Closed-form bounds for benzocyclobutadiene in the Hubbard model

The molecule is C₈H₆, with the SMILES C1=Cc2ccccc21. Its eight carbons, numbered in that order, have one π orbital each, and the nine bonds are 1–2–…–8, 1–8 and 3–8. The Hamiltonian is H = −t Σ hᵢⱼ + U Σ nᵢ↑nᵢ↓, where hᵢⱼ = Σσ (c†ᵢσ cⱼσ + h.c.) hops along a bond. Here t = 1 and U = 6, so energies are in units of t.

We bracket E₀, the lowest energy of this finite lattice model with eight π electrons, from the bond graph and its spectrum. Working figures are rounded, while bounds come from interval arithmetic.

Bounds are rounded outwards (lower ones down, upper ones up), and working figures to the nearest. Gaps and percentages come from the printed bounds, and a percentage after “at least” is rounded down.

The graph is bipartite, with the four atoms 1, 3, 5 and 7 on one sublattice and four on the other, so by Lieb's theorem the ground state has spin 0. Its adjacency matrix A has no zero eigenvalues, and the eigenvalues are ±x, where y = x² solves y⁴ − 9y³ + 22y² − 16y + 1 = 0. So x = 2.3557, 1.4773, 1.0953 and 0.2624. Dropping the repulsion gives E₀ ≥ −2Σx ≥ −10.382.

At half filling the repulsion equals 3Σ(nᵢ − 1)². Give each atom all of its repulsion and half of each hop. Its d neighbours act as one orbital with hopping √d/2, so that star's lowest energy is 1.5 − √(2.25 + d). With six of degree 2 and two of degree 3, E₀ ≥ −6×0.5616 − 2×0.7913 = −4.9522.

Langer and Mattis's bound splits H − 12 by spin, into two copies of Tσ + 1.5Σsᵢ(nᵢσ − ½), where Tσ is one spin's hopping and sᵢ = 2nᵢ,−σ − 1 = ±1 is conserved. With s the diagonal matrix of those signs, each is at least −½tr√(A² + 2.25 − 1.5(As + sA)). Changing sign on one sublattice reverses only the last term, so by concavity it can be dropped:
E₀ ≥ 12 − tr√(A² + 2.25) ≈ 12 − 2(2.7927 + 2.1053 + 1.8573 + 1.5228) = −4.5562, and the certified bound is E₀ ≥ −4.557.

Counting closed walks avoids the eigenvalues. From tr A² = 18, Jensen's inequality gives E₀ ≥ 12 − 8√(9/4 + 2.25) ≥ −4.971. The graph has nine bonds, 12 two-bond paths, 16 three-bond paths, two three-armed stars, one 4-cycle, two tailed 4-cycles and one 6-cycle, so tr A⁴ = 2×9 + 4×12 + 8×1 = 74 and tr A⁶ = 2×9 + 12×12 + 6×16 + 12×2 + 48×1 + 12×2 + 12×1 = 366. The Gauss rule with these moments of y = x² has nodes at the roots of 67y² − 399y + 278, 0.806 and 5.149, with weights 5.340 and 2.660. It can only overestimate √(y + 2.25), whose fourth derivative is negative, so E₀ ≥ −4.571, which recovers 97% of the 0.414 that Jensen lost.

For upper bounds, let the two spins fill the negative levels of −A with opposite staggered potentials ±Δ. At Δ = 2.7, with ω = √(x² + Δ²), each eigenvalue ±x contributes −x²/ω to the hopping energy and Δ/ω to the total staggered moment.

x | eigenvalues | ω | x²/ω | Δ/ω
2.3557 | 2 | 3.5832 | 1.5487 | 0.7535
1.4773 | 2 | 3.0777 | 0.7091 | 0.8773
1.0953 | 2 | 2.9137 | 0.4117 | 0.9267
0.2624 | 2 | 2.7127 | 0.0254 | 0.9953

The hopping energy is −5.3898, and the moment per atom is m = 0.88820. Each atom's double occupancy is (1 − mᵢ²)/4, and uneven moments only lower the total, so this spin-density wave's repulsion is at most 12(1 − m²) ≈ 2.5332, and E₀ ≤ −2.856. A self-consistent unrestricted determinant reaches −2.860, with |n↑ − n↓| = 0.90 (1, 2), 0.89 (4, 5, 6, 7) and 0.85 (3, 8) on the atoms in brackets.

A product of singlets puts the six-electron ground state on the hexagon {3, 4, 5, 6, 7, 8} (at most −2.6485) and the two-electron one on 1–2 (3 − √13 = −0.6056). The other two bonds average to zero, so E₀ ≤ −3.254.

With the product of singlets, −4.557 ≤ E₀ ≤ −3.254, a gap of 40% of that state's binding energy from separate atoms. A Lanczos vector over 4900 determinants reaches −3.650, so at least 30% of that gap is on the upper side. Redoing the closed-form constructions at other U, with Δ retuned (to 0, the free determinant, for U ≤ 1), gives:

U | E₀ ≥ | ≤ spin-density wave | ≤ product of singlets | gap to the best of these
0.5 | −9.470 | −9.381 | −9.040 | 0.95%
1 | −8.707 | −8.381 | −8.162 | 3.9%
2 | −7.473 | −6.488 | −6.645 | 12%
4 | −5.721 | −4.057 | −4.497 | 27%
8 | −3.749 | −2.187 | −2.520 | 49%
16 | −2.125 | −1.116 | −1.306 | 63%